A sum of squares for a cluster–Ising model on a triangle

Each site has a spin ½ with Pauli matrices X, Y, Z, and a string is a product of these. Enclose the lowest eigenvalue E₀ of
  (a) H = −3X₁Z₂Z₃ − 3Z₁X₂Z₃ − 3Z₁Z₂X₃ + Z₁Z₂ + Z₁Z₃ + Z₂Z₃
  (b) H = −3X₁Z₂Z₃ − 3Z₁X₂Z₃ − 3Z₁Z₂X₃ + 4X₁X₂ + 4X₁X₃ + 4X₂X₃
  (c) H = −2X₁Z₂Z₃ − 2Z₁X₂Z₃ − 2Z₁Z₂X₃ + 3Z₁Z₂ + 3Z₁Z₃ + 3Z₂Z₃

Bounds are rounded outwards (lower ones down, upper ones up). Percentages come from the rounded numbers as printed.

(a) Giving each term its own lowest eigenvalue, E₀ ≥ −12. The aim is to write the energy as a constant plus squares A†A, whose means cannot be negative. H is unchanged by the site permutations (1 2 3) and (1 2). Average the ground state over the group that these generate, and write ≃ between operators that then have equal means. Then H ≃ −9Z₁Z₂X₃ + 3Z₁Z₂. In A†A, two strings with real coefficients leave a cross term only if they commute, and a relative factor i reverses that. Take
  A₁ = X₂ − 6iZ₁Y₂ − iY₂Z₃ − 6iY₁X₂Z₃
    A₁†A₁ = 74 + 12Z₁Z₂ + 2Z₂Z₃ + 12Z₁Z₃ − 72X₁Z₂Z₃ ≃ 74 + 26Z₁Z₂ − 72Z₁Z₂X₃
Let W = 7A₁†A₁, and compare it with the energy term by term:
operator | coefficient in W | in 60H
Z₁Z₂X₃ | 7·(−72) = −504 | −540
Z₁Z₂ | 7·26 = 182 | 180
1 | 7·74 = 518 | 0
So 60H ≃ W − 518 − 36Z₁Z₂X₃ − 2Z₁Z₂. As ⟨W⟩ ≥ 0 and no string's mean exceeds 1 in size, E₀ ≥ (−518 − 36 − 2)/60 = −139/15 ≥ −9.2667.

For an upper bound, take the state (unnormalized, with Z = 1 on ↑):
  3|↑↑↑⟩ + 4|↑↑↓⟩ + 4|↑↓↑⟩ − 4|↑↓↓⟩ + 4|↓↑↑⟩ − 4|↓↑↓⟩ − 4|↓↓↑⟩ − 3|↓↓↓⟩ on sites 1, 2 and 3, with ⟨Z₁Z₂⟩ = ⟨Z₁Z₃⟩ = ⟨Z₂Z₃⟩ = −7/57, ⟨X₁Z₂Z₃⟩ = ⟨Z₁X₂Z₃⟩ = ⟨Z₁Z₂X₃⟩ = 56/57
This gives ⟨H⟩ = −3·(56/57) − 3·(56/57) − 3·(56/57) − 7/57 − 7/57 − 7/57 = −175/19 ≤ −9.2105.

Hence −9.2667 ≤ E₀ ≤ −9.2105, a gap of 0.61% of the trial energy's depth below the spectrum's mean (at 0). Numerically (uncertified) E₀ ≈ −9.2111, so the lower bound has 99% of the slack.

(b) Term by term, E₀ ≥ −21. Average as before. Then H ≃ −9Z₁Z₂X₃ + 12X₁X₂. Take
  A₁ = 8Z₁X₂Z₃ + 3iY₁Z₃ + iZ₁Y₃ − iX₁Z₂Y₃ − 7Y₁Y₂ − 3Y₁X₂Y₃
    A₁†A₁ = 133 + 54X₁X₂ + 34X₂X₃ − 16Y₁Y₂X₃ − 112X₁Z₂Z₃ + 54X₁X₃ + 6Z₁Z₂X₃ + 14X₁Y₂Y₃ ≃ 133 + 142X₁X₂ − 2Y₁Y₂X₃ − 106Z₁Z₂X₃
Let W = A₁†A₁:
operator | in W | in 12H
Z₁Z₂X₃ | −106 | −108
X₁X₂ | 142 | 144
Y₁Y₂X₃ | −2 | 0
1 | 133 | 0
So 12H ≃ W − 133 − 2Z₁Z₂X₃ + 2X₁X₂ + 2Y₁Y₂X₃. Thus E₀ ≥ (−133 − 2 − 2 − 2)/12 = −139/12 ≥ −11.5834.

For an upper bound, take the state:
  2|↑↑↑⟩ + |↑↑↓⟩ + |↑↓↑⟩ − |↑↓↓⟩ + |↓↑↑⟩ − |↓↑↓⟩ − |↓↓↑⟩ − 2|↓↓↓⟩ on sites 1, 2 and 3, with ⟨X₁X₂⟩ = ⟨X₁X₃⟩ = ⟨X₂X₃⟩ = −2/7, ⟨X₁Z₂Z₃⟩ = ⟨Z₁X₂Z₃⟩ = ⟨Z₁Z₂X₃⟩ = 6/7
This gives ⟨H⟩ = −3·(6/7) − 3·(6/7) − 3·(6/7) + 4·(−2/7) + 4·(−2/7) + 4·(−2/7) = −78/7 ≤ −11.1428.

Hence −11.5834 ≤ E₀ ≤ −11.1428, a gap of 4.0% of the trial energy's depth below the spectrum's mean (at 0). Numerically E₀ ≈ −11.1655, so the lower bound has 95% of the slack.

(c) Term by term, E₀ ≥ −15. Average as before. Then H ≃ −6Z₁Z₂X₃ + 9Z₁Z₂. Take
  A₁ = 3X₂ − 6iZ₁Y₂ − 3iY₂Z₃ − 5iY₁X₂Z₃
    A₁†A₁ = 79 + 36Z₁Z₂ + 18Z₂Z₃ + 36Z₁Z₃ − 60X₁Z₂Z₃ ≃ 79 + 90Z₁Z₂ − 60Z₁Z₂X₃
Let W = A₁†A₁:
operator | in W | in 10H
Z₁Z₂X₃ | −60 | −60
Z₁Z₂ | 90 | 90
1 | 79 | 0
So 10H ≃ W − 79. As ⟨W⟩ ≥ 0, E₀ ≥ −79/10 = −7.9.

For an upper bound, take the state:
  |↑↑↑⟩ + 3|↑↑↓⟩ + 3|↑↓↑⟩ − 3|↑↓↓⟩ + 3|↓↑↑⟩ − 3|↓↑↓⟩ − 3|↓↓↑⟩ − |↓↓↓⟩ on sites 1, 2 and 3, with ⟨Z₁Z₂⟩ = ⟨Z₁Z₃⟩ = ⟨Z₂Z₃⟩ = −2/7, ⟨X₁Z₂Z₃⟩ = ⟨Z₁X₂Z₃⟩ = ⟨Z₁Z₂X₃⟩ = 6/7
This gives ⟨H⟩ = −2·(6/7) − 2·(6/7) − 2·(6/7) + 3·(−2/7) + 3·(−2/7) + 3·(−2/7) = −54/7 ≤ −7.7142.

Hence −7.9 ≤ E₀ ≤ −7.7142, a gap of 2.4% of the trial energy's depth below the spectrum's mean (at 0). Numerically E₀ ≈ −7.7178, so the lower bound has 98% of the slack.